Borromean windows of AABC and its parts, in exponential wells

Particles move in the three-dimensional continuum at zero total momentum, with H = Σkᵢpᵢ² + gΣxᵢⱼ v(rᵢⱼ), p = −i∇ and v(r) = −exp(−r). Here k = ħ²/2m is 1 for A, 1/10 for B and 1/5 for C, and x is 0 for AA, 1 for AB, 1.1 for AC and 0.22 for BC. Like particles are bosons. For AAB, AAC, ABC and AABC, numbered as written, bound the critical g above which H has negative spectrum. Which can be bound while none of their parts is?

Bounds are rounded outwards (lower ones down, upper ones up), which can only narrow a proved window. The table's ratios come from the printed bounds, and are also rounded outwards.

Counting nodes at zero energy shows that p² + gv first binds at g₀ ∈ [1.4457, 1.4458]. So a pair binds at g₀(kᵢ + kⱼ)/x, which is in [1.590, 1.591] for AB, [1.577, 1.578] for AC and [1.971, 1.972] for BC.
If the kinetic energy T is at least Σaᵢⱼpᵢⱼ², with each pᵢⱼ conjugate to rᵢⱼ, then H ≥ 0 for g ≤ g₀ min(a/x). The naive shares (kᵢ + kⱼ)/(number of bodies − 1) drop each pair's overall motion, and Hall and Post's (kᵢ + kⱼ)(mᵢ + mⱼ)/Σm do not. Better still, take a simplex with squared edges Dᵢⱼ, put (Dⱼₗ − Dᵢₗ)/2Dᵢⱼ of each spectator's pₗ into pᵢⱼ, match T whenever pᵢ = −pⱼ and the rest vanish, and tune D until a is nearly proportional to x. Shares and their equations are exact rationals, used unrounded, and decimals of a/x are rounded down. In the other direction, a trial state has negative energy above g = ⟨T⟩/⟨−Σxv⟩.

AAB. For AB, the naive a/x = 11/20 gives 0.795, and Hall and Post's 1.008 gives 1.457. Edges D₁₂ = 61 and D₁₃ = 32 give p₁₂ = (p₁ − p₂)/2 and p₁₃ = (p₁ − p₃)/2 − (29/64)p₂. Matching needs
a₁₂ + 1.8169 a₁₃ ≈ 2
(1/4) a₁₂ + 1.0022 a₁₃ ≈ 1.1
so T ≈ 0.01060 p₁₂² + 1.095 (p₁₃² + p₂₃²). Now a/x ≥ 1.094, and nothing binds up to 1.581. A Gaussian with ⟨r²⟩ ≈ (28.8, 15.1) has ⟨T⟩ ≤ 0.3279 and ⟨Σxv⟩ ≤ −0.1366, so its energy is negative from g = 2.401.

AAC. For AC, the naive a/x = 6/11 gives 0.788, and Hall and Post's 0.9350 gives 1.351. Edges D₁₂ = 64 and D₁₃ = 35 give p₁₂ = (p₁ − p₂)/2 and p₁₃ = (p₁ − p₃)/2 − (29/70)p₂. Matching needs
a₁₂ + (2048/1225) a₁₃ = 2
(1/4) a₁₂ + (1234/1225) a₁₃ = 6/5
so T = (26/1805) p₁₂² + (1715/1444) (p₁₃² + p₂₃²). Now a/x ≥ 1.079, and nothing binds up to 1.559. A Gaussian with ⟨r²⟩ ≈ (27.6, 15.1) has ⟨T⟩ ≤ 0.3560 and ⟨Σxv⟩ ≤ −0.1503, so its energy is negative from g = 2.369.

ABC. For AB, AC and BC, the naive a/x = (11/20, 6/11, 15/22) gives 0.788, and Hall and Post's (0.7562, 9/22, 1.278) gives only 0.591. Edges D₁₂ = 30, D₁₃ = 32 and D₂₃ = 19 give p₁₂ = (p₁ − p₂)/2 − (13/60)p₃, p₁₃ = (p₁ − p₃)/2 − (11/64)p₂ and p₂₃ = (p₂ − p₃)/2 + (1/19)p₁. Matching needs
a₁₂ + 0.4514 a₁₃ + 0.2001 a₂₃ ≈ 1.1
0.5136 a₁₂ + a₁₃ + 0.3054 a₂₃ ≈ 1.2
0.0803 a₁₂ + 0.1077 a₁₃ + a₂₃ ≈ 0.3
so T ≈ 0.7140 p₁₂² + 0.7850 p₁₃² + 0.1582 p₂₃². Now a/x ≥ (0.7139, 0.7136, 0.7189), and nothing binds up to 1.031. A Gaussian with ⟨r²⟩ ≈ (15.5, 16.5, 10.3) has ⟨T⟩ ≤ 0.2450 and ⟨Σxv⟩ ≤ −0.1563, so its energy is negative from g = 1.568.

AABC. For AB, AC and BC, the naive a/x = (11/30, 4/11, 5/11) gives 0.525, and Hall and Post's (0.7117, 0.3850, 1.203) gives 0.556. Edges D₁₂ = 245, D₁₃ = 140, D₁₄ = 148 and D₃₄ = 68 give p₁₂ = (p₁ − p₂)/2, p₁₃ = (p₁ − p₃)/2 − (3/8)p₂ − (2/7)p₄, p₁₄ = (p₁ − p₄)/2 − (97/296)p₂ − (9/37)p₃ and p₃₄ = (p₃ − p₄)/2 + (1/17)(p₁ + p₂). Matching needs
a₁₂ + (49/32) a₁₃ + 1.3702 a₁₄ ≈ 2
(1/4) a₁₂ + (65/64) a₁₃ + 0.5595 a₁₄ + 0.1946 a₃₄ ≈ 1.1
(1/4) a₁₂ + 0.6253 a₁₃ + 1.0297 a₁₄ + 0.3123 a₃₄ ≈ 1.2
(9/98) a₁₃ + 0.1318 a₁₄ + a₃₄ ≈ 0.3
so T ≈ 0.006629 p₁₂² + 0.6563 (p₁₃² + p₂₃²) + 0.7214 (p₁₄² + p₂₄²) + 0.1446 p₃₄². Now a/x ≥ (0.6563, 0.6557, 0.6573), and nothing binds up to 0.947. A Gaussian with ⟨r²⟩ ≈ (27.0, 15.6, 16.5, 8.13) has ⟨T⟩ ≤ 0.4273 and ⟨Σxv⟩ ≤ −0.2959, so its energy is negative from g = 1.445.

Sums of correlated Gaussians (their number and time in brackets) give upper bounds. A cluster also has negative spectrum once any part of it does, which gives the better upper bound 1.591 for AAB (from AB) and 1.578 for AAC (from AC). The last column is the critical g relative to the g at which one of the cluster's pairs first binds, so it is at most 1.
cluster | critical g ≥ | ≤, small basis | ≤, large basis | ratio
AAB | 1.581 | 1.598 (8, 0.2 s) | 1.592 (32, 1.3 s) | [0.993, 1.000]
AAC | 1.559 | 1.585 (8, 0.2 s) | 1.579 (32, 0.8 s) | [0.987, 1.000]
ABC | 1.031 | 1.259 (8, 0.1 s) | 1.243 (32, 0.7 s) | [0.653, 0.789]
AABC | 0.947 | 1.169 (10, 0.4 s) | 1.158 (48, 5.6 s) | [0.600, 0.735]
For AAB no window below the pair's 1.590 is proved. For AAC no window below the pair's 1.577 is proved. ABC is bound with no bound part for 1.243 < g ≤ 1.577. AABC has negative spectrum before any pair does, but ABC is only excluded up to 1.031, so which of them binds first is undecided.